A lower bound worked in full for H₂AlBr, (4e, 3o)

The model geometry is planar C2v, with these bond lengths in Å: Al–Br 2.26; each Al–H 1.58. Angle: H1–Al–H2 125°. H is the Coulomb Hamiltonian of 4 electrons in the 3 natural orbitals of a ¹A₁ CASSCF/cc-pVDZ solution, with 23 inner orbitals (12 a₁, 1 a₂, 4 b₁, 6 b₂) kept full.

Orbitals (C2v labels; main atomic weights; outer means beyond the valence shells):
1 (a₁): on Br; Br 4p 76%, Br 4s 11%
2 (b₁): Br 4pπ
3 (b₁): outer Br d

With E_pq = Σ_σ a†_pσ a_qσ, and leaving out the constant energy of the nuclei and inner orbitals, H = Σ h_pq E_pq + ½ Σ (pq|rs)(E_pq E_rs − δ_qr E_ps). The integrals below, rounded to whole millihartrees (mEh), define this finite model, whose lower bounds say nothing about the continuum. Those not related to them by permutation symmetry are zero.
h₁₁ = −1729, h₂₂ = −1621, h₃₃ = −979, h₂₃ = 113
(11|11) = 458, (22|22) = 438, (33|33) = 418, (11|22) = 394, (11|33) = 415, (22|33) = 404
(12|12) = 31, (13|13) = 71, (23|23) = 73
(11|23) = −54, (12|13) = −26, (22|23) = −31, (23|33) = −36

Enclose its lowest singlet energy E by a trial state and a certificate short enough to check.

Energy bounds are rounded outwards (lower ones down, upper ones up), and floors on eigenvalues are rounded down. Gaps come from the printed energies.

The determinant Φ with occupations |220⟩ has E₀ = 2h₁₁ + 2h₂₂ + (11|11) + (22|22) + 4(11|22) − 2(12|12) = −4290. These orthogonal functions have its spin:
E₃₂²Φ/2, with coupling to Φ (23|23) = 73, lies −2h₂₂ + 2h₃₃ − (22|22) + (33|33) − 4(11|22) + 4(11|33) + 2(12|12) − 2(13|13) = 1268 above it
E₃₁²Φ/2, with coupling to Φ (13|13) = 71, lies −2h₁₁ + 2h₃₃ − (11|11) + (33|33) − 4(11|22) + 4(22|33) + 2(12|12) − 2(23|23) = 1416 above it
On Φ and these, H − E₀ has the lower triangle [0; 73, 1268; 71, 31, 1416]. The coefficients 1, −0.06, −0.05 give E ≤ −4290 − 7.5692/1.0061 ≤ −4297.52. Full CI, which is numerically exact, gives E ≤ −4297.548, so the correlation energy E₀ − E is 7.548 mEh.

On 4 electrons, H is a sum over pairs of K = (h + h′)/3 + v, where h and h′ act on the pair's two electrons and v is their repulsion. A singlet has on average 3 singlet and 3 triplet pairs. Each costs at least K's lowest eigenvalue for its spin (the D condition). The normalized pair 11 has 2×(−1729)/3 + 458 = −694.7, and 12 has (−1729 − 1621)/3 + 394 ± 31. Here are K's blocks, as rounded lower triangles, each with a floor on its eigenvalues that was proved by exact elimination.
Singlet 11, 22, 23, 33: [−694.7; 31.0, −642.7; −36.8, 9.4, −389.7; 71.0, 73.0, 2.4, −234.7] ≥ −716.7
Singlet 12, 13: [−691.7; −42.3, −416.7] ≥ −698.1
Triplet 12, 13: [−753.7; 9.7, −558.7] ≥ −754.2
Triplet 23: at least −535.7
So E ≥ −3×716.7 − 3×754.2 = −4412.7, a gap of 1526% of the correlation energy.

Holes give the Q condition. The full shell has the Fock elements F₁₁ = −1729 + 458 + 2×394 − 31 + 2×415 − 71 = 245, F₂₂ = −1621 + 438 + 2×394 − 31 + 2×404 − 73 = 309, F₃₃ = −979 + 418 + 2×415 − 71 + 2×404 − 73 = 933 and F₂₃ = −36, and the energy tr(h + F) = −2842. Its 2 holes have −F for h and the same repulsion, and form one singlet pair.
Singlet 11, 22, 23, 33: [−32.00; 31.00, −180.00; −36.77, 7.07, −765.00; 71.00, 73.00, 0, −1448.00] ≥ −1455.55
Singlet 12, 13: [−129.00; −44.00, −692.00] ≥ −695.42
So E ≥ −2842 − 1455.55 = −4297.55, which is exact but for rounding, since any state of one pair is allowed.